Beyond T2 with three-electron density matrices: the bromomethyl anion (H₂CBr⁻) with C–H at 1.3 Å, (6e, 6o)

The model geometry is Cs, with these bond lengths in Å: C–Br 2.11; each C–H 1.12. Angles: H1–C–H2 100°, H1–C–Br 96°. From there C–H1 and C–H2 are set to 1.3 Å, the pieces moving rigidly. H is the Coulomb Hamiltonian of 6 electrons in the 6 natural orbitals of a ¹A′ CASSCF/cc-pVDZ solution, with 19 inner orbitals (14 a′, 5 a″) kept full. This finite model is defined by its integrals in double precision, and its lower bounds say nothing about the continuum.

Orbitals (Cs labels; main atomic weights):
1 (a′): σ(C–Br); Br 4p 69%, C 2p 29%
2 (a′): σ(C–H); C 2p 46%, H 1s 46%
3 (a″): σ(C–H); H 1s 53%, C 2p 47%
4 (a′): σ*(C–Br, C–H); H 1s 37%, C 2p 32%
5 (a″): σ*(C–H); C 2p 50%, H 1s 45%
6 (a′): σ*(C–Br); C 2p 63%, Br 4p 18%

The determinant Φ with occupations |222000⟩ lies at −2611.3164 hartree. E is H's lowest singlet eigenvalue, in millihartree (mEh) from there, and −E will be called the correlation energy. How much of the gap that the two-electron conditions leave do the four three-electron conditions close, and which of them matter?

Energy bounds are rounded outwards (lower ones down, upper ones up). The gaps and percentages that follow come from the printed numbers.

⟨H⟩ is linear in the one- and two-electron density matrices (the moments), so its minimum under conditions that every state obeys is a lower bound, here certified in interval arithmetic. The minimizing moments are called the optimum. With annihilators a, occupations n = a†a and their total N, ⟨B†B⟩ ≥ 0 for any linear combination B of monomials aa (D), a†a† (Q) or a†a (G). For aaa (T1) or a†aa (T2), the three-electron terms cancel in ⟨B†B + BB†⟩ ≥ 0. The moments are spin-invariant, and obey the sum rules ⟨X(N − 6)⟩ = ⟨XS_z⟩ = 0 for X = 1 or a†a.

Full CI (95 ¹A′ functions) gives a state Ψ with the leading weights |222000⟩ 0.945, |211110⟩ 0.012, |022002⟩ 0.0077, |220020⟩ 0.0074, |202200⟩ 0.0060, |022101⟩ 0.0046. Ψ proves E ≤ −69.0905 and is numerically exact, so a lower bound's gap to that is its own slack. With two-electron moments alone:
conditions | E ≥ | gap | gap over −E | seconds
DQG | −72.79 | 3.6995 | 5.4% | 0.2
DQG+T1 | −70.192 | 1.1015 | 1.6% | 0.3
DQG+T1+T2 | −69.2757 | 0.1852 | 0.27% | 1.1

T1 and T2 each ask only that a sum of two squares be positive. With three-electron moments as further unknowns, each square can be held positive alone: ⟨B†B⟩ ≥ 0 for B of type aaa (D3) and a†a†a† (Q3), which add up to T1, and a†aa (E3) and a†a†a (F3), which add up to T2. The sum rules, now also with X = a†a†aa, tie the 20 electron triples to the 15 pairs. The unknowns grow from 204 to 1,579, and the new conditions are matrices of these sizes, by spatial symmetry.
operators | a′ | a″
D3, Q3, spin 1/2 | 36 | 34
D3, Q3, spin 3/2 | 8 | 12
E3, F3, spin 1/2 | 112 | 104
E3, F3, spin 3/2 | 44 | 46

Each line below adds some of them to DQG+T1+T2. An eigenvalue is the least value of a condition's mean square over B with coefficients of norm 1, and the last column has those below −10⁻⁵ of the conditions left out, at the optimum found. That optimum is uncertified. Its three-electron moments do not enter ⟨H⟩ and need not be unique, so one violated inequality can sometimes be mended at no cost, even where the whole condition cannot.
added | E ≥ | gap over −E | share of the DQG+T1+T2 gap closed | seconds | eigenvalues
D3 and Q3 | −69.2757 | 0.27% | 0% | 6.0 | E3 −0.0013, F3 −0.0015
E3 | −69.1000 | 0.014% | 95% | 6.4 | Q3 −0.00007, F3 −0.00010
F3 | −69.1015 | 0.016% | 94% | 6.5 | D3 −0.00010, E3 −0.00015
E3 and F3 | −69.0926 | 0.0030% | 99% | 7.6 | –
all four | −69.0925 | 0.0029% | 99% | 8.3 | –

With D3 and Q3, the optimum violates F3, for example on orbitals 2, 3 [σ(C–H)], 4 [σ*(C–Br, C–H)] and 5 [σ*(C–H)]. Take B₁ = a†₂↑a†₅↑a₃↓, B₂ = a†₃↑a†₅↑a₄↓ and B₃ = a†₂↑a†₃↑a₅↓.
rounded mean of | Ψ | optimum
B₁†B₁ = (1−n₂↑)n₃↓(1−n₅↑) = n₃↓ − n₂↑n₃↓ − n₃↓n₅↑ + n₂↑n₃↓n₅↑ | 0.009521 | 0.009671
B₂†B₂ = (1−n₃↑)n₄↓(1−n₅↑) | 0.002411 | 0.002367
B₃†B₃ = (1−n₂↑)(1−n₃↑)n₅↓ | 0.000373 | 0.000242
B₁†B₂ = −(1−n₅↑)a†₃↑a†₃↓a₄↓a₂↑ | 0.000095 | 0.000093
B₁†B₃ = −(1−n₂↑)a†₃↑a†₃↓a₅↓a₅↑ | 0.001798 | 0.001504
B₂†B₃ = (1−n₃↑)a†₂↑a†₄↓a₅↓a₅↑ | −0.000211 | −0.000209
For B = 2B₁ − B₂ − 12B₃, the last column gives ⟨B†B⟩ = 4×0.009671 + 0.002367 + 144×0.000242 − 4×0.000093 − 48×0.001504 − 24×0.000209 = −0.001681, against 0.002459 in Ψ. T2 lets this pass, because the optimum's ⟨BB†⟩ is about 134, which makes up for it. Imposing this 3×3 block alone gains next to nothing.

The optima can be compared with Ψ. In this selection, n with no arrow counts both spins, and S is an orbital's spin.
rounded mean of | Ψ | all four | DQG+T1+T2 | DQG
n₁ | 1.965 | 1.965 | 1.965 | 1.962
n₂ | 1.963 | 1.963 | 1.963 | 1.958
n₃ | 1.960 | 1.960 | 1.960 | 1.959
n₄ | 0.042 | 0.042 | 0.043 | 0.042
n₅ | 0.036 | 0.036 | 0.037 | 0.041
n₆ | 0.033 | 0.033 | 0.033 | 0.038
a†₆↑a†₆↓a₁↓a₁↑ | −0.089 | −0.089 | −0.089 | −0.090
a†₅↑a†₅↓a₃↓a₃↑ | −0.087 | −0.087 | −0.087 | −0.100
a†₄↑a†₄↓a₂↓a₂↑ | −0.078 | −0.078 | −0.078 | −0.091
S₂·S₃ | −0.010 | −0.010 | −0.010 | −0.009
S₄·S₅ | −0.009 | −0.009 | −0.009 | −0.009

So −69.0925 ≤ E ≤ −69.0905. The three-electron conditions divide the gap by about 0.1852/0.0020 = 93, for 7.5 times the run time.